Consistent marginals for the transverse-field Ising chain

Each site n ∈ ℤ has a spin ½, with Pauli matrices Xₙ, Yₙ, Zₙ, and

H = Σₙ [−XₙXₙ₊₁ − Zₙ].

Bound the ground-state energy per site, e, by requiring a cluster's density matrix to look translation invariant.

Gaps and percentages come from the printed, rounded numbers.

On sites 1…4, sharing each term equally among its copies gives

K = −(1/3) (X₁X₂ + X₂X₃ + X₃X₄) − (1/4) (Z₁ + Z₂ + Z₃ + Z₄),

whose translates add up to H. The sectors of K begin at −1.3353 for even parity of the number of steps down from all spins up and −1.223 for odd. So e ≥ −1.3353 (bounds are verified and rounded outwards). Averaged over translations, the true state has the same reduced density matrix (marginal) on sites 1, 2, 3 and on 2, 3, 4, and minimizing ⟨K⟩ under that condition raises the bound to −1.3066. To see what matters, each row below requires one more operator to have the same mean on all its copies in the cluster. Each was picked for its gain and simplicity, from up to 13 tried at that step.

operator | copies' means in the previous optimal density matrix | e ≥ | part of the full gain so far
Zₙ | 0.76, 0.61, 0.61, 0.76 | −1.3133 | 77%
XₙXₙ₊₁ | 0.68, 0.59, 0.68 | −1.3066 | 100%

The multipliers of these conditions add terms that cancel between translates. Rounded, they give the certificate

K′ = −0.25 X₁X₂ − 0.5 X₂X₃ − 0.25 X₃X₄ − 0.05 Z₁ − 0.45 Z₂ − 0.45 Z₃ − 0.05 Z₄.

The sectors of K′ begin at −1.3086 for even parity and −1.281 for odd. So e ≥ −1.3086. The last row's −1.3066 uses the multipliers before rounding, in a separate certificate.

On sites 1…5, equal shares give −1.3226, and equal marginals on 1…4 and on 2…5 give −1.2945.

operator | copies' means in the previous optimal density matrix | e ≥ | part of the full gain so far
Zₙ | 0.77, 0.62, 0.60, 0.62, 0.77 | −1.3031 | 69%
XₙXₙ₊₁ | 0.677, 0.603, 0.603, 0.677 | −1.2945 | 100%

Rounded, the multipliers of these conditions give

K″ = −0.15 X₁X₂ − 0.35 X₂X₃ − 0.35 X₃X₄ − 0.15 X₄X₅ − 0.05 Z₁ − 0.25 Z₂ − 0.4 Z₃ − 0.25 Z₄ − 0.05 Z₅.

The sectors of K″ begin at −1.29492 for even parity and −1.262 for odd. So e ≥ −1.2950. The last row's −1.2945 uses the multipliers before rounding, in a separate certificate.

Matrix-product states of bond dimension χ give e ≤ −1.272 (χ = 2) and −1.273 (χ = 4 to 32). The best product state found has −1.2500, so the correlation energy is about 0.0230. The table's three lower bounds impose no condition, equal means for the terms of H, and equal marginals. The gap from the third to −1.273 is given relative to the correlation energy.

cluster | states | no condition | terms of H | marginals | gap | time
1, 2 | 4 | −1.415 | −1.415 | −1.415 | 617% | 0.4 s
1, 2, 3 | 8 | −1.359 | −4/3 | −4/3 | 262% | 0.02 s
1…4 | 16 | −1.3353 | −1.3066 | −1.3066 | 146% | 0.03 s
1…5 | 32 | −1.3226 | −1.2945 | −1.2945 | 93% | 0.04 s
1…6 | 64 | −1.315 | −1.288 | −1.288 | 65% | 0.07 s
1…7 | 128 | −1.3085 | −1.284 | −1.284 | 48% | 0.6 s

Hence −1.284 ≤ e ≤ −1.273. The lower bound comes from the marginals on sites 1…7, by a separate certificate that is not printed. On sites 1…7, operators outside H add nothing to the digits of −1.284.

uncertified mean | optimum on 4 spins | on 7 | trial state
XₙXₙ₊₁ | 0.653 | 0.642 | 0.637
Zₙ | 0.653 | 0.642 | 0.636

The optimum has entropy under 0.01 bits on sites 1…4 but 0.67 on 1, 2, 3, a drop that no translation-invariant state can have. On 1…7 the drop is 0.68 bits.

With coefficient g on O = Zₙ, equal marginals within sites 1…6 and freshly optimized trial states with χ ≤ 16 give:

g | e ≥ | e ≤ | product state | gap | ⟨O⟩ at the optimum | in the trial state
−0.25 | −1.015697 | −1.015687 | −1.015625 | 16% | 0.126 | 0.126
−0.5 | −1.06412 | −1.06354 | −1.06250 | 56% | 0.265 | 0.259
−1 | −1.288 | −1.273 | −1.2500 | 65% | 0.644 | 0.636
−1.5 | −1.6762 | −1.6719 | −1.5625 | 3.9% | 0.865 | 0.877
−2 | −2.1283 | −2.1270 | −2.0000 | 1.0% | 0.932 | 0.934